Density-matrix bounds for HCNH as it twists about C–N, (7e, 6o)

The model geometry is planar Cs, with these bond lengths in Å: C–N 1.23; C–H1 1.11; N–H2 1.03. Angles: H1–C–N 125°, H2–N–C 118°. Dihedral: H1–C–N–H2 180°. From there the two halves turn rigidly about C–N, until the dihedral H1–C–N–H2 is θ = 0°, 30°, 60°, 90°, 120°, 150° and 180°. At each point H is the Coulomb Hamiltonian of 7 electrons in the 6 natural orbitals of a doublet CASSCF/def2-SVP solution, with 4 inner orbitals kept full. This finite model is defined by its integrals in double precision, and its lower bounds say nothing about the continuum.

Orbitals at 180° (main atomic weights):
1: σ(C–N); N 2p 35%, C 2p 33%, N 2s 24%
2: σ(C–N); N 2p 67%, C 2p 16%
3: π(C–N); N 2p 60%, C 2p 40%
4: in-plane π*(C–N); C 2p 57%, N 2p 18%
5: π*(C–N); C 2p 59%, N 2p 40%
6: σ*(C–N); C 2p 33%, N 2p 26%, C 2s 21%

E(θ) is H's lowest doublet eigenvalue, in millihartree (mEh) from −93.320 hartree. The correlation energy will mean its depth below Φ, the high-spin determinant of these orbitals with most weight in that state. How do the lower bounds hold up along this path, and what do they prove about its shape?

Energy bounds are rounded outwards (lower ones down, upper ones up). The gaps and percentages that follow come from the printed numbers.

⟨H⟩ is linear in the one- and two-electron density matrices (the moments), so its minimum under conditions that every state obeys is a lower bound, here certified in interval arithmetic. The minimizing moments are called the optimum. With annihilators a, occupations n = a†a and their total N, ⟨B†B⟩ ≥ 0 for any linear combination B of monomials aa (D), a†a† (Q) or a†a (G). For aaa (T1) or a†aa (T2), the three-electron terms cancel in ⟨B†B + BB†⟩ ≥ 0. With S_z = S = 1/2, the sum rules are ⟨X(N↑ − 4)⟩ = ⟨X(N↓ − 3)⟩ = ⟨XS₊⟩ = 0 for X = 1 or a†a.

Full CI gives the trial state Ψ, which is numerically exact, so the gaps below are the lower bounds' own slack.
θ | natural occupations | weight of Φ | correlation energy | E ≤
0° | 1.99 1.98 1.93 1.02 0.07 0.02 | 0.95 | 78.2 | −69.879
30° | 1.99 1.98 1.93 1.02 0.08 0.02 | 0.95 | 78.8 | −64.947
60° | 1.99 1.98 1.92 1.02 0.08 0.02 | 0.94 | 80.3 | −50.048
90° | 1.99 1.98 1.92 1.02 0.08 0.02 | 0.94 | 80.9 | −27.074
120° | 1.99 1.98 1.93 1.02 0.08 0.02 | 0.94 | 80.1 | −50.460
150° | 1.99 1.98 1.93 1.02 0.07 0.02 | 0.95 | 79.4 | −71.760
180° | 1.99 1.98 1.93 1.02 0.07 0.02 | 0.95 | 79.1 | −79.203

Lower bounds, with each gap as a share of the correlation energy:
θ | DQ | DQG | DQG+T1 | DQG+T1+T2
0° | −325 (326%) | −73.35 (4.4%) | −71.651 (2.3%) | −70.016 (0.18%)
30° | −319 (322%) | −68.49 (4.5%) | −66.757 (2.3%) | −65.085 (0.18%)
60° | −304 (316%) | −53.81 (4.7%) | −51.947 (2.4%) | −50.186 (0.17%)
90° | −278 (310%) | −30.97 (4.8%) | −29.036 (2.4%) | −27.207 (0.16%)
120° | −302 (314%) | −54.16 (4.6%) | −52.376 (2.4%) | −50.592 (0.16%)
150° | −322 (315%) | −75.31 (4.5%) | −73.619 (2.3%) | −71.891 (0.16%)
180° | −329 (316%) | −82.70 (4.4%) | −81.046 (2.3%) | −79.334 (0.17%)
mean seconds | 0.3 | 0.5 | 0.9 | 6.1

Next is the DQG optimum, uncertified. An eigenvalue is the least value of a condition's mean square over B with coefficients of norm 1 (– if above −10⁻⁵).
θ | DQG gap | largest difference from Ψ's occupations | T1 eigenvalue | T2 eigenvalue | gap closed by T1
0° | 3.471 | 0.0077 | −0.0020 | −0.0031 | 49%
30° | 3.543 | 0.0080 | −0.0019 | −0.0032 | 49%
60° | 3.762 | 0.0092 | −0.0025 | −0.0038 | 50%
90° | 3.896 | 0.010 | −0.0034 | −0.0045 | 50%
120° | 3.70 | 0.0092 | −0.0025 | −0.0037 | 48%
150° | 3.55 | 0.0081 | −0.0021 | −0.0033 | 48%
180° | 3.497 | 0.0077 | −0.0019 | −0.0031 | 47%

At 90°, where the DQG gap is largest in mEh, Ψ has the leading weights |222100⟩ 0.942, |220120⟩ 0.024, |211210⟩ 0.011 (digits are occupations of that point's natural orbitals, in order). The DQG optimum violates T1, for example on orbitals 1 [σ(C–N)], 2 [π(C–N)] and 6 [σ*(C–N)]. Take B₁ = a₆↑a₂↓a₂↑ and B₂ = a₆↑a₂↓a₁↑ (braces are anticommutators).
rounded mean of | Ψ | DQG
{B₁†, B₁} = n₂↑n₂↓n₆↑ + (1−n₂↑)(1−n₂↓)(1−n₆↑) = 1 − n₂↑ − n₂↓ − n₆↑ + n₂↑n₂↓ + n₂↑n₆↑ + n₂↓n₆↑ | 0.0044 | 0.0032
{B₂†, B₂} = n₁↑n₂↓n₆↑ + (1−n₁↑)(1−n₂↓)(1−n₆↑) | 0.0024 | 0.0007
{B₁†, B₂} = [n₂↓n₆↑ − (1−n₂↓)(1−n₆↑)]a†₂↑a₁↑ = −(1 − n₂↓ − n₆↑)a†₂↑a₁↑ | 0.0026 | 0.0026
In the last column the cross term's size exceeds the Cauchy–Schwarz limit √(0.0032×0.0007) = 0.0015. For B = B₁ − B₂, ⟨B†B + BB†⟩ = 0.0032 + 0.0007 − 2×0.0026 = −0.0013, against 0.0016 in Ψ. Alone, this 2×2 block gives E ≥ −30.93, closing 1.0% of the gap.

That optimum also violates T2, for example on orbitals 1 [σ(C–N)], 2 [π(C–N)], 4 [π*(C–N)] and 6 [σ*(C–N)]. Take B₁ = a†₄↓a₆↑a₂↑ and B₂ = a†₄↓a₆↑a₁↑.
rounded mean of | Ψ | DQG
{B₁†, B₁} = n₂↑(1−n₄↓)n₆↑ + (1−n₂↑)n₄↓(1−n₆↑) = n₄↓ − n₂↑n₄↓ + n₂↑n₆↑ − n₄↓n₆↑ | 0.0047 | 0.0030
{B₂†, B₂} = n₁↑(1−n₄↓)n₆↑ + (1−n₁↑)n₄↓(1−n₆↑) | 0.0033 | 0.0016
{B₁†, B₂} = [(1−n₄↓)n₆↑ − n₄↓(1−n₆↑)]a†₂↑a₁↑ = −(n₄↓ − n₆↑)a†₂↑a₁↑ | 0.0032 | 0.0033
In the last column the cross term's size exceeds the Cauchy–Schwarz limit √(0.0030×0.0016) = 0.0022. For B = B₁ − B₂, ⟨B†B + BB†⟩ = 0.0030 + 0.0016 − 2×0.0033 = −0.0020, against 0.0016 in Ψ. Alone, this 2×2 block gives E ≥ −30.93, closing 1.0% of the gap.

At 180°, Ψ has the leading weights |222100⟩ 0.946, |220120⟩ 0.022, |211210⟩ 0.013. The DQG optimum violates T1, for example on orbitals 1, 2 [σ(C–N)], 4 [in-plane π*(C–N)] and 6 [σ*(C–N)]. Take B₁ = a₆↑a₂↓a₂↑, B₂ = a₆↑a₄↑a₂↓ and B₃ = a₆↑a₂↓a₁↑.
rounded mean of | Ψ | DQG
{B₁†, B₁} = n₂↑n₂↓n₆↑ + (1−n₂↑)(1−n₂↓)(1−n₆↑) = 1 − n₂↑ − n₂↓ − n₆↑ + n₂↑n₂↓ + n₂↑n₆↑ + n₂↓n₆↑ | 0.0058 | 0.0048
{B₂†, B₂} = n₂↓n₄↑n₆↑ + (1−n₂↓)(1−n₄↑)(1−n₆↑) | 0.0057 | 0.0045
{B₃†, B₃} = n₁↑n₂↓n₆↑ + (1−n₁↑)(1−n₂↓)(1−n₆↑) | 0.0028 | 0.0011
{B₁†, B₂} = −[n₂↓n₆↑ − (1−n₂↓)(1−n₆↑)]a†₂↑a₄↑ = (1 − n₂↓ − n₆↑)a†₂↑a₄↑ | 0.0014 | 0.0015
{B₁†, B₃} = [n₂↓n₆↑ − (1−n₂↓)(1−n₆↑)]a†₂↑a₁↑ = −(1 − n₂↓ − n₆↑)a†₂↑a₁↑ | 0.0025 | 0.0027
{B₂†, B₃} = −[n₂↓n₆↑ − (1−n₂↓)(1−n₆↑)]a†₄↑a₁↑ = (1 − n₂↓ − n₆↑)a†₄↑a₁↑ | −0.0014 | −0.0017
For B = B₁ − B₂ − 2B₃, the last column gives ⟨B†B + BB†⟩ = 0.0048 + 0.0045 + 4×0.0011 − 2×0.0015 − 4×0.0027 − 4×0.0017 = −0.0069, against 0.0043 in Ψ. Alone, this 3×3 block gives E ≥ −82.65, closing 1.4% of the gap.

That optimum also violates T2, for example on orbitals 1, 2 [σ(C–N)], 3 [π(C–N)], 5 [π*(C–N)] and 6 [σ*(C–N)]. Take B₁ = a†₁↓a₆↑a₃↑, B₂ = a†₂↓a₆↑a₃↑ and B₃ = a†₆↓a₆↑a₅↑.
rounded mean of | Ψ | DQG
{B₁†, B₁} = (1−n₁↓)n₃↑n₆↑ + n₁↓(1−n₃↑)(1−n₆↑) = n₁↓ − n₁↓n₃↑ − n₁↓n₆↑ + n₃↑n₆↑ | 0.0336 | 0.0372
{B₂†, B₂} = (1−n₂↓)n₃↑n₆↑ + n₂↓(1−n₃↑)(1−n₆↑) | 0.0273 | 0.0303
{B₃†, B₃} = n₅↑n₆↑(1−n₆↓) + (1−n₅↑)(1−n₆↑)n₆↓ | 0.0030 | 0.0014
{B₁†, B₂} = −[n₃↑n₆↑ − (1−n₃↑)(1−n₆↑)]a†₂↓a₁↓ = (1 − n₃↑ − n₆↑)a†₂↓a₁↓ | −0.0031 | −0.0037
{B₁†, B₃} = [n₆↑ + (1−n₆↑)]a†₃↑a†₆↓a₅↑a₁↓ = a†₃↑a†₆↓a₅↑a₁↓ | −0.0071 | −0.0077
{B₂†, B₃} = [n₆↑ + (1−n₆↑)]a†₃↑a†₆↓a₅↑a₂↓ = a†₃↑a†₆↓a₅↑a₂↓ | 0.0049 | 0.0059
For B = B₁ − B₂ + 4B₃, the last column gives ⟨B†B + BB†⟩ = 0.0372 + 0.0303 + 16×0.0014 + 2×0.0037 − 8×0.0077 − 8×0.0059 = −0.0115, against 0.0191 in Ψ. Alone, this 3×3 block gives E ≥ −82.68, closing 0.6% of the gap.

One point's lower bound and another's upper bound enclose E(90°) − E(180°), which the trial energies put at 52.129.
conditions | at least | at most | width over that
DQG | −30.97 − (−79.203) = 48.233 | −27.074 − (−82.70) = 55.626 | 14%
DQG+T1 | −29.036 − (−79.203) = 50.167 | −27.074 − (−81.046) = 53.972 | 7.3%
DQG+T1+T2 | −27.207 − (−79.203) = 51.996 | −27.074 − (−79.334) = 52.26 | 0.51%
DQG proves that 180° is the lowest of these points in this orbital space, whereas DQ cannot rule out 0°, 30°, 60°, 90°, 120° or 150°.